Local energies of the spin-½ XXZ J₁–J₂ chain

Each site n ∈ ℤ has a spin Sₙ of length ½ (ħ = 1), and

H = Σₙ [SˣₙSˣₙ₊₁ + SʸₙSʸₙ₊₁ + 0.5 SᶻₙSᶻₙ₊₁ − 1.5 (SˣₙSˣₙ₊₂ + SʸₙSʸₙ₊₂) − 0.75 SᶻₙSᶻₙ₊₂].

Bound the ground-state energy per site, e, by Barta's inequality with Jastrow functions.

Bounds are rounded outwards (lower ones down, upper ones and ⟨H⟩ up). Gaps come from the printed bounds.

Turning S₁, S₃, … by π about z leaves no positive off-diagonal element. The ground state is then nonnegative, so for any ψ > 0, e is an average of the local energy Hψ/ψ per site over configurations, and at least its minimum.

For ψ = 1 the local energy is −0.0625 on the repeated pattern ↑, −0.8125 on ↑↓ and −0.625 on ↑↑↑↓, and a search of all patterns finds nothing lower than −0.8125.

For ψ = Πₙ u^(2 SᶻₙSᶻₙ₊₁) v^(2 SᶻₙSᶻₙ₊₂), lowering Sᶻₙ and raising Sᶻₙ₊₁ multiplies ψ by u^(−2Sᶻₙ₋₁ + 2Sᶻₙ₊₂) v^(−2Sᶻₙ₋₂ + 2Sᶻₙ₋₁ − 2Sᶻₙ₊₂ + 2Sᶻₙ₊₃); lowering Sᶻₙ and raising Sᶻₙ₊₂, by u^(−2Sᶻₙ₋₁ + 2Sᶻₙ₊₃) v^(−2Sᶻₙ₋₂ + 2Sᶻₙ₊₄) (with the values before the move).

pattern | local energy | at u = 7/8, v = 22/23
↑ | −0.0625 | −0.0625
↑↓ | −0.3125 − 0.5u²v⁻⁴ | −0.7698
↑↑↓ | 1/48 − (1/3)v² − 0.5u² | −0.6670
↑↑↑↓ | −0.25 − 0.375v² | −0.5931
↑↑↓↓ | 0.1875 − 0.25u⁻²v⁴ − 0.75v² | −0.77204
↑↑↑↓↓↓ | 5/48 − (2/3)u⁻² | −0.7666

Each piece of the local energy depends on at most seven consecutive spins, so a configuration is a path through overlapping words, and the lowest is a cycle. The table shows a few, including the lowest from a search of them all, the pattern ↑↑↓↓, so e ≥ −0.7721.

A matrix-product state of bond dimension 32 gives e ≤ −0.704. Each row below optimizes one factor for every product of z components of its type and of even degree. The factors printed above were simplified, so a row of the same type can do better. A gap is the distance to −0.704 as a fraction of |e| ≈ 0.704.

products | factors | e ≥ | gap | some lowest patterns | ⟨H⟩ in ψ | time
pairs, distance ≤ 1 | 1 | −0.8125 | 15% | ↑↓↓, ↑↑↓↓ | −0.62499 | 0.01 s
pairs, distance ≤ 2 | 2 | −0.771 | 9.5% | ↑↓, ↑↑↓↓, ↑↑↑↓↓↓ | −0.666 | 0.01 s
pairs, distance ≤ 3 | 3 | −0.751 | 6.7% | ↑↓, ↑↑↓↓, ↑↑↑↓↓↓ | −0.671 | 0.01 s
pairs, distance ≤ 4 | 4 | −0.741 | 5.3% | ↑↓, ↑↑↑↓↓↓, ↑↑↓↓↑↓ | −0.682 | 0.02 s
pairs, distance ≤ 5 | 5 | −0.735 | 4.4% | ↑↓, ↑↑↓↓↑↓, ↑↑↑↑↓↓↓↓ | −0.684 | 0.07 s
pairs, distance ≤ 6 | 6 | −0.731 | 3.8% | ↑↓, ↑↑↑↑↓↓↓↓, ↑↑↑↓↓↑↓↓ | not computed | 0.3 s
degree ≤ 4, distance ≤ 5 | 15 | −0.731 | 3.8% | ↑↓, ↑↑↓↓, ↑↑↑↑↓↓↓↓ | −0.660 | 0.3 s
degree ≤ 4, distance ≤ 6 | 26 | −0.724 | 2.8% | ↑↓, ↑↑↓↓, ↑↑↓↑↓↓ | not computed | 2 s

So local energies and that state give −0.724 ≤ e ≤ −0.704. The lower bound comes from the optimized factors of the row “degree ≤ 4, distance ≤ 6”, by a separate certificate that is not printed. For comparison, locally translation-invariant density matrices on seven spins give e ≥ −0.731 (0.1 s), a gap of 0.027, which is 1.4 times wider than the 0.020 of local energies.